Local energies for hard-core bosons on a strip of three triangles

The bonds ⟨ij⟩ are 1–2, 1–3, 2–3, 2–4, 3–4, 3–5, 4–5. N bosons, at most one to a site, have H = Σ [V nᵢnⱼ − t(bᵢ†bⱼ + bⱼ†bᵢ)]. Enclose the lowest eigenvalue E₀ for
  (a) N = 2; t = 2; V = 1
  (b) N = 2; t = 1; V = 1
  (c) N = 2; t = 1; V = −4

Bounds are rounded outwards (lower ones down, upper ones up). Percentages come from the rounded numbers as printed.

(a) No off-diagonal element is positive, so by Perron–Frobenius some ground state is nonnegative and has every symmetry. Up to the site permutation (1 5)(2 4), the amplitudes (with their weights) are ψ₁ on 11000 (2), ψ₂ on 10100 (2), ψ₃ on 10010 (2), ψ₄ on 10001 (1), ψ₅ on 01100 (2), ψ₆ on 01010 (1). The weight w counts the configurations that share an amplitude. H is symmetric for the squared norm Σ wψ², and ⟨H⟩ = Σ wψ(Hψ)/Σ wψ². On the amplitudes, H acts as
  (Hψ)₁ = ψ₁ − 2ψ₂ − 2ψ₃ − 2ψ₅
  (Hψ)₂ = −2ψ₁ + ψ₂ − 2ψ₃ − 2ψ₄ − 2ψ₅
  (Hψ)₃ = −2ψ₁ − 2ψ₂ − 2ψ₄ − 2ψ₅ − 2ψ₆
  (Hψ)₄ = −4ψ₂ − 4ψ₃
  (Hψ)₅ = −2ψ₁ − 2ψ₂ − 2ψ₃ − ψ₅ − 2ψ₆
  (Hψ)₆ = −4ψ₃ − 4ψ₅ + ψ₆
The row sums are −5, −7, −10, −8, −9, −7, so E₀ ≥ −10 (Gershgorin).

For any positive ψ, the lowest level is a weighted average of the entry-by-entry ratios Hψ/ψ, as the overlap of ψ with that nonnegative ground state shows. So the least ratio is a lower bound (Barta), while ⟨H⟩ is an upper bound. ψ = (4, 5, 6, 6, 6, 5) gives Hψ = (−30, −39, −52, −44, −46, −43), with ratios of about −7.5, −7.8, −8.67, −7.33, −7.67, −8.6. The least gives E₀ ≥ −26/3 ≥ −8.6667, and ⟨H⟩ = (−240 − 390 − 624 − 264 − 552 − 215)/(32 + 50 + 72 + 36 + 72 + 25) = −2285/287 ≤ −7.9616.

ψ = (12, 15, 20, 18, 18, 17) gives Hψ = (−94, −121, −160, −140, −146, −135), with ratios of about −7.83, −8.07, −8, −7.78, −8.11, −7.94. The least gives E₀ ≥ −73/9 ≥ −8.1112, and ⟨H⟩ = (−2256 − 3630 − 6400 − 2520 − 5256 − 2295)/(288 + 450 + 800 + 324 + 648 + 289) ≤ −7.9874.

ψ = (48, 61, 81, 71, 74, 69) gives Hψ = (−384, −487, −646, −568, −592, −551), with ratios of about −8, −7.98, −7.98, −8, −8, −7.99. The least gives E₀ ≥ −8, and ⟨H⟩ = (−36864 − 59414 − 104652 − 40328 − 87616 − 38019)/(4608 + 7442 + 13122 + 5041 + 10952 + 4761) ≤ −7.9887.

Hence −8 ≤ E₀ ≤ −7.9887, a gap of 0.14% of the trial energy's depth below the best unsymmetrized configuration (at 0). Numerically (uncertified) E₀ ≈ −7.9888, so the lower bound has over 99% of the slack.

(b) Now
  (Hψ)₁ = ψ₁ − ψ₂ − ψ₃ − ψ₅
  (Hψ)₂ = −ψ₁ + ψ₂ − ψ₃ − ψ₄ − ψ₅
  (Hψ)₃ = −ψ₁ − ψ₂ − ψ₄ − ψ₅ − ψ₆
  (Hψ)₄ = −2ψ₂ − 2ψ₃
  (Hψ)₅ = −ψ₁ − ψ₂ − ψ₃ − ψ₆
  (Hψ)₆ = −2ψ₃ − 2ψ₅ + ψ₆
The row sums are −2, −3, −5, −4, −4, −3, so E₀ ≥ −5.

ψ = (2, 3, 4, 4, 3, 3) gives Hψ = (−8, −10, −15, −14, −12, −11), with ratios of about −4, −3.33, −3.75, −3.5, −4, −3.67. The least gives E₀ ≥ −4, and ⟨H⟩ = (−32 − 60 − 120 − 56 − 72 − 33)/(8 + 18 + 32 + 16 + 18 + 9) = −373/101 ≤ −3.6930.

ψ = (9, 12, 17, 16, 14, 13) gives Hψ = (−34, −44, −64, −58, −51, −49), with ratios of about −3.78, −3.67, −3.76, −3.625, −3.64, −3.77. The least gives E₀ ≥ −34/9 ≥ −3.7778, and ⟨H⟩ = (−612 − 1056 − 2176 − 928 − 1428 − 637)/(162 + 288 + 578 + 256 + 392 + 169) = −2279/615 ≤ −3.7056.

ψ = (41, 53, 77, 70, 62, 59) gives Hψ = (−151, −197, −285, −260, −230, −219), with ratios of about −3.68, −3.72, −3.70, −3.71, −3.71, −3.71. The least gives E₀ ≥ −197/53 ≥ −3.7170, and ⟨H⟩ = (−12382 − 20882 − 43890 − 18200 − 28520 − 12921)/(3362 + 5618 + 11858 + 4900 + 7688 + 3481) ≤ −3.7064.

Hence −3.7170 ≤ E₀ ≤ −3.7064, a gap of 0.29% of the trial energy's depth below the best unsymmetrized configuration (at 0). Numerically E₀ ≈ −3.7065, so the lower bound has over 99% of the slack.

(c) Now
  (Hψ)₁ = −4ψ₁ − ψ₂ − ψ₃ − ψ₅
  (Hψ)₂ = −ψ₁ − 4ψ₂ − ψ₃ − ψ₄ − ψ₅
  (Hψ)₃ = −ψ₁ − ψ₂ − ψ₄ − ψ₅ − ψ₆
  (Hψ)₄ = −2ψ₂ − 2ψ₃
  (Hψ)₅ = −ψ₁ − ψ₂ − ψ₃ − 5ψ₅ − ψ₆
  (Hψ)₆ = −2ψ₃ − 2ψ₅ − 4ψ₆
The row sums are −7, −8, −5, −4, −9, −8, so E₀ ≥ −9.

ψ = (4, 4, 3, 2, 6, 5) gives Hψ = (−29, −31, −21, −14, −46, −38), with ratios of about −7.25, −7.75, −7, −7, −7.67, −7.6. The least gives E₀ ≥ −31/4 = −7.75, and ⟨H⟩ = (−232 − 248 − 126 − 28 − 552 − 190)/(32 + 32 + 18 + 4 + 72 + 25) = −1376/183 ≤ −7.5191.

ψ = (9, 10, 7, 5, 15, 13) gives Hψ = (−68, −76, −52, −34, −114, −96), with ratios of about −7.56, −7.6, −7.43, −6.8, −7.6, −7.38. The least gives E₀ ≥ −38/5 = −7.6, and ⟨H⟩ = (−1224 − 1520 − 728 − 170 − 3420 − 1248)/(162 + 200 + 98 + 25 + 450 + 169) = −1385/184 ≤ −7.5271.

ψ = (54, 60, 41, 27, 90, 74) gives Hψ = (−407, −452, −305, −202, −679, −558), with ratios of about −7.54, −7.53, −7.44, −7.48, −7.54, −7.54. The least gives E₀ ≥ −679/90 ≥ −7.5445, and ⟨H⟩ = (−43956 − 54240 − 25010 − 5454 − 122220 − 41292)/(5832 + 7200 + 3362 + 729 + 16200 + 5476) ≤ −7.5304.

Hence −7.5445 ≤ E₀ ≤ −7.5304, a gap of 0.40% of the trial energy's depth below the best unsymmetrized configuration (at −4). Numerically E₀ ≈ −7.5305, so the lower bound has over 99% of the slack.